Weighted cluster bounds for the extended Hubbard model of poly(3,4-thienylene vinylene)

An infinite chain of C6H4S units is modelled by one π orbital on each of the sites A, B, C, D, F, G (carbon); E (sulfur). Each cell's bonds, with the far end's cell offset in brackets, are of five types:
  α: A–B, C–D, with t = 2.6
  β: F–G, with t = 2.6
  γ: B–C, with t = 2.2
  δ: C–F, G–B(1), with t = 2.2
  ζ: A–E, D–E, with t = 1.7
Coordination numbers are 2 for A, D, E, F and G, and 3 for B and C.

  H = Σ_bonds [−t T_ij + V q_i q_j] + Σ_sites (U/2) q_i²,

with T_ij = Σ_σ (c†_iσ c_jσ + h.c.) and q_i = n_i − Z_i. Here V = 5 and U = 11; Z = 1 on A, B, C, D, F and G; Z = 2 on E. Energies are in eV. There is n = 1 electron per site (the neutral chain has 8 per cell, so it is doped), and e is the ground-state energy per site. How well do clusters of 2 to 7 sites bound e from below?

Bounds are rounded outwards (lower ones down, upper ones up), and levels are rounded down unless marked “about”. Unless stated otherwise, gaps and percentages come from the printed numbers.

Single bonds. Sharing each site's terms equally among its bonds writes H − μ Σ q_i, with μ = −2.5, as a sum of two-site operators h.
  α, 2 per cell (1 = A, 2 = B): h = −2.6 T_12 + 5 q_1 q_2 + 2.75 q_1² + (11/6) q_2² + 1.25 q_1 + (5/6) q_2. With N = 0 to 4 electrons the lowest levels are 7.5, 1.25 − 0.05√2729 ≥ −1.3620, −5.4306, 10/3 − (1/15)√1621 ≥ 0.6492 and 35/3.
  β, 1 per cell (1 = F, 2 = G): h = −2.6 T_12 + 5 q_1 q_2 + 2.75(q_1² + q_2²) + 1.25(q_1 + q_2). The levels are 8, −1.1, −4.9561, 1.4 and 13.
  γ, 1 per cell (1 = B, 2 = C): h = −2.2 T_12 + 5 q_1 q_2 + (11/6)(q_1² + q_2²) + (5/6)(q_1 + q_2). The levels are 7, −1.2, −2/3 − (2/15)√1114 ≥ −5.1169, 7/15 and 31/3.
  δ, 2 per cell (1 = C, 2 = F): h = −2.2 T_12 + 5 q_1 q_2 + (11/6) q_1² + 2.75 q_2² + (5/6) q_1 + 1.25 q_2. The levels are 7.5, 1.25 − 0.05√1961 ≥ −0.9642, −4.6349, 10/3 − (1/15)√1189 ≥ 1.0345 and 35/3.
  ζ, 2 per cell (1 = A, 2 = E): h = −1.7 T_12 + 5 q_1 q_2 + 2.75(q_1² + q_2²) + 1.25(q_1 + q_2). The levels are 20, 8.25 − 0.05√1181 ≥ 6.5317, −1.6908, 0.25 − 0.05√1181 ≥ −1.4683 and 4.
A cell has ⟨Σ q_i⟩ = −1, so e ≥ [2 × (−5.4306) − 4.9561 − 5.1169 + 2 × (−4.6349) + 2 × (−1.6908) + 2.5]/7 = −4.4408.

Upper bounds come from trial states. Uncorrelated sites, filled at random so as to minimize just the on-site terms, have energy 337/378. A Hartree–Fock state (local spins up to 0.40, a net spin of 0.07 per site, densities that differ by up to 1.00 on equivalent sites) gives e ≤ −1.1069. Matrix-product states of bond dimension 16, 40 and 100 give e ≤ −1.3075, −1.3285 and −1.3298, the last with Sᶻ = 1/2 per cell. A gap is the distance from a lower bound to −1.3298, relative to the energy 337/378 + 1.3298 ≈ 2.2213 gained over the uncorrelated sites.

Anderson's clusters. Averaging a ground state over the lattice's symmetries keeps its energy and gives equivalent terms equal means. The equivalent sites are A ~ D, B ~ C and F ~ G. So if a cluster operator h has the same total coefficient, for each type of term, as one cell of H − μ Σ q_i, then 7e + μ = ⟨h⟩, which is at least the lowest level λ of h over all sectors of particle number and Sᶻ. Each bound has its own best μ, and a cluster's means refer to a mixture of the lowest states of h with the right density. Several clusters (I, II, …) may share h, and then their λ add. In equal sharing, each of them counts once for every symmetric copy that it has per cell. The table gives the lower bound on e when each total is shared equally, and when the shares are optimized. Sites are named by position, so B1 is site B of cell 1.
row | sites | shape | bonds | largest sector | equal weights | optimized | gap | seconds
(a) | A0 B0 C0; C0 F0 G0; A0 B0 E0 | path; path; path | 1α 1γ; 1β 1δ; 1α 1ζ | 9 | −2.8584 | −2.3782 | 47% | 0.4
(b) | B0 C0 D0 F0; A0 B0 D0 E0; C0 D0 F0 G0 | star; path; path | 1α 1γ 1δ; 1α 2ζ; 1α 1β 1δ | 36 | −2.3704 | −1.8540 | 24% | 0.8
(c) | B0 C0 D0 F0; A0 B0 D0 E0; C0 F0 G0 B1 | star; path; path | 1α 1γ 1δ; 1α 2ζ; 1β 2δ | 36 | −2.3540 | −1.8364 | 23% | 0.8
(d) | B0 C0 D0 F0 G0; A0 B0 C0 D0 E0 | tree; 5-ring | 1α 1β 1γ 1δ; 2α 1γ 2ζ | 100 | −2.0546 | −1.6557 | 15% | 0.7
(e) | B0 C0 D0 E0 F0 G0; A0 B0 C0 D0 E0 F0 | tree; 5-ring, one dangling site | 1α 1β 1γ 1δ 1ζ; 2α 1γ 1δ 2ζ | 400 | −2.0260 | −1.5931 | 12% | 3
(f) | A0 B0 C0 D0 E0 F0 G0 | 5-ring, two dangling sites | 2α 1β 1γ 1δ 2ζ | 1225 | −1.7953 | −1.5095 | 8.1% | 3
Optimized, (d) with 5 sites beats every equal-weight row.

Number the sites as listed, from 1. Row (f) has bonds α 12 34, β 67, γ 23, δ 36, ζ 15 45. In its certificate, at μ = −3.96, h is the sum over rows of the coefficient times the average of the operators.
operators | equal share | mean at equal shares (uncertified) | optimized coefficient, rounded
T_ij on α bonds, total −5.2:
  T_12 | 1/2 | 1.64 | −1.17
  T_34 | 1/2 | 0.78 | −4.03
T_ij on ζ bonds, total −3.4:
  T_15 | 1/2 | 0.53 | −1.42
  T_45 | 1/2 | 1.21 | −1.98
q_i² on A and D, total 11:
  q_1² | 1/2 | 0.37 | 3.02
  q_4² | 1/2 | 0.39 | 7.98
q_i² on B and C, total 11:
  q_2² | 1/2 | 0.38 | 2.15
  q_3² | 1/2 | 0.56 | 8.85
q_i² on F and G, total 11:
  q_6² | 1/2 | 0.56 | 8.22
  q_7² | 1/2 | 0.24 | 2.78
q_i q_j on α bonds, total 10:
  q_1 q_2 | 1/2 | −0.31 | 2.12
  q_3 q_4 | 1/2 | −0.19 | 7.88
q_i q_j on ζ bonds, total 10:
  q_1 q_5 | 1/2 | −0.14 | 4.34
  q_4 q_5 | 1/2 | −0.08 | 5.66
q_i on A and D, total 7.92:
  q_1 | 1/2 | 0.12 | 2.53
  q_4 | 1/2 | −0.22 | 5.39
q_i on B and C, total 7.92:
  q_2 | 1/2 | −0.16 | 1.99
  q_3 | 1/2 | 0.06 | 5.93
q_i on F and G, total 7.92:
  q_6 | 1/2 | −0.19 | 5.19
  q_7 | 1/2 | −0.22 | 2.73
The terms that leave no choice add −2.6 T_67 − 2.2 T_23 − 4.4 T_36 + 5.5 q_5² + 5 q_6 q_7 + 5 q_2 q_3 + 10 q_3 q_6 + 3.96 q_5.
With 0, 1, 2, … electrons the lowest levels are about 73.32, 43.47, 20.70, 4.48, −6.85, −11.25, −14.07, −14.526, −13.87, −8.85, −1.55, 7.29, 20.08, 46.42, 86.76. The proved minimum gives e ≥ [−14.5265 + 3.96]/7 = −1.5095. Equal weights let ⟨T_12⟩ exceed ⟨T_34⟩ by 0.86, and the optimum brings both to about 1.08.

Reweighting (f) gains 0.2858, or 61% of its gap at equal weights. By the unrounded bounds of separate runs, reweighting only T_ij gives 46% of that gain, only q_i² gives 35%, only q_i gives 16% and only q_i q_j gives 4%. Reweighting all but T_ij gives 86%, all but q_i² gives 62%, all but q_i gives 82% and all but q_i q_j gives 97%.

The gap 0.1797 of (f) splits among the terms of H by the difference of their uncertified means:
term | coefficient per site | mean in the bound | in the best trial state | part of the gap
T_ij on α bonds | −26/35 | 1.077 | 1.233 | −0.116
T_ij on β bonds | −13/35 | 1.430 | 1.285 | 0.054
T_ij on γ bonds | −11/35 | 0.914 | 0.675 | 0.075
T_ij on δ bonds | −22/35 | 1.062 | 0.916 | 0.092
T_ij on ζ bonds | −17/35 | 0.741 | 0.742 | −0.0005
q_i² on A and D | 11/7 | 0.345 | 0.355 | 0.016
q_i² on B and C | 11/7 | 0.487 | 0.464 | −0.036
q_i² on E | 11/14 | 0.265 | 0.275 | 0.008
q_i² on F and G | 11/7 | 0.442 | 0.432 | −0.016
q_i q_j on α bonds | 10/7 | −0.196 | −0.219 | −0.033
q_i q_j on β bonds | 5/7 | −0.296 | −0.228 | 0.049
q_i q_j on γ bonds | 5/7 | −0.231 | −0.179 | 0.037
q_i q_j on δ bonds | 10/7 | −0.254 | −0.199 | 0.079
q_i q_j on ζ bonds | 10/7 | −0.037 | −0.057 | −0.029

Result: −1.5095 ≤ e ≤ −1.3298 eV, a gap of 8.1%. The lower bound comes from row (f), as worked above. The best mean-field energy found, −1.1069, is too high by 0.2229 to 0.4026.